Can H₁₀⁹⁺ as a twisted pentagonal prism hold together at any size?

Nuclei 1–5 (charge 1) are at height z = 0.5a, 0.85a from the z axis, at azimuths 9°, 81°, …, 297°; nuclei 6–10 (charge 1) are at height z = −0.5a, 0.85a from the z axis, at azimuths −9°, 63°, …, 279°. They are held fixed. An electron in ℝ³, at distances r₁, …, r₁₀ from them, has H = −½Δ − 1/r₁ − … − 1/r₁₀ in atomic units. Does its ground energy E(a), plus the nuclear repulsion, ever fall below hydrogen's −0.5? If the charges are multiplied by t, below which t* does some size fall under the scaled atom's −0.5t²?

Bounds are rounded outwards (lower ones down, upper ones up), with coefficients of −1/a² rounded up and sizes after "up to" rounded down. The gap comes from the printed bounds.

The point group D₅ makes all 10 sites equivalent. The repulsion is u/a with u = 10/0.999 + 5/1.03 + 5/1.26 + 5/1.56 + 10/1.62 + 5/1.82 + 5/1.95, which with exact distances is between 33.4 and 33.5. So H₁₀⁹⁺ can be bound only where B = a(−0.5 − E) exceeds u.

Large a. For any vector field F, ‖∇ψ + Fψ‖² ≥ 0 shows that E is above the least value of W = potential + ½div F − ½F². Take F radial, of size Z(1 − r²/(0.49a)²), within 0.49a of each nucleus Z, and zero elsewhere. There the other charges Z′, at distances xa, attract by at most Φ/a + Gr/a², with Φ = Σ Z′/x and G = Σ Z′/(x(x − 0.49)). So W ≥ −Z²/2 − Φ/a − Gr/a² + (Z²r²/2 − 2Zr)/(0.49a)². Minimizing over r leaves −Z²/2 − Φ/a − (2 + 0.2401G/Z)²/(0.4802a²). Outside, W is harmonic, and it jumps up on leaving a sphere, so it is no lower. With exact distances and Φ and G rounded up, E is above this:
site 1: Φ = 2/0.999 + 1/1.03 + 1/1.26 + 1/1.56 + 2/1.62 + 1/1.82 + 1/1.95 ≈ 6.7 and G = 2/(0.999×0.509) + 1/(1.03×0.545) + 1/(1.26×0.773) + 1/(1.56×1.07) + 2/(1.62×1.13) + 1/(1.82×1.33) + 1/(1.95×1.46) ≈ 9.19, giving −0.5 − 6.7/a − 36.9/a².

Small a. E rises with a (Lieb–Simon) from the united atom's −50, so B ≤ u up to a = 33.4/49.5 ≥ 0.67. Birman–Schwinger floors carry that on. They keep one shell of Sturmians a site, and overstate the attraction by giving all later shells the next one's strength, 1/2:
E(0.67) ≥ −16.3 covers a ≤ 33.4/15.8, so up to 2.1.
From 2.1 on, the large-a formula gives B ≤ 24.3 ≤ 33.4. So no size of this H₁₀⁹⁺ is bound. It takes one step with one shell (7 ms) and one step with 2 shells (10 ms).

Charges times t, at size a/t, have t² times the energy and t³ times the repulsion, so t* = sup B/u. (Below it the cluster beats one atom and bare nuclei, though it may still break up in other ways.) The floors below use 14 shells, or where starred Neumann bracketing with a sphere around each nucleus. Between rows E rises, and a²E lies above its chord, being a minimum of functions linear in a. That gives a ceiling on B throughout the stretch from the row before. The last column, from Gaussians, is uncertified.
a | E ≥ | B ≤ | B ≤, throughout | B ≈
0.5 | −14.21 | 6.86 | 7.11 | 6.85
1 | −8.240 | 7.74 | 7.74 | 7.74
1.5 | −5.836 | 8.01 | 8.01 | 8.00
2 | −4.531 | 8.07 | 8.07 | 8.06
2.5 | −3.710 | 8.03 | 8.07 | 8.02
3 | −3.146 | 7.94 | 8.03 | 7.93
4 | −2.424 | 7.70 | 7.94 | 7.67
5 | −1.989 | 7.45 | 7.70 | 7.39
6 | −1.714 | 7.29 | 7.45 | 7.13
8 | −1.445 | 7.56 | 7.57 | 6.83
10 | −1.346 | 8.46 | 8.46 | 6.74
12 | −1.294* | 9.53 | 9.53 | 6.72
15 | −1.099* | 8.99 | 9.53 | 6.71
Beyond 15, the large-a formula gives B ≤ 9.16. At a = 2 a Sturmian trial function has E ≤ −4.526, so B reaches 8.05. The ceiling 9.53 comes from 12 ≤ a ≤ 15, where B is really about 6.71, so most of the slack there is in the floors. So 8.05/33.5 ≤ t* ≤ 9.53/33.4, or t* is in [0.240, 0.286], a gap of 19% of the lower end.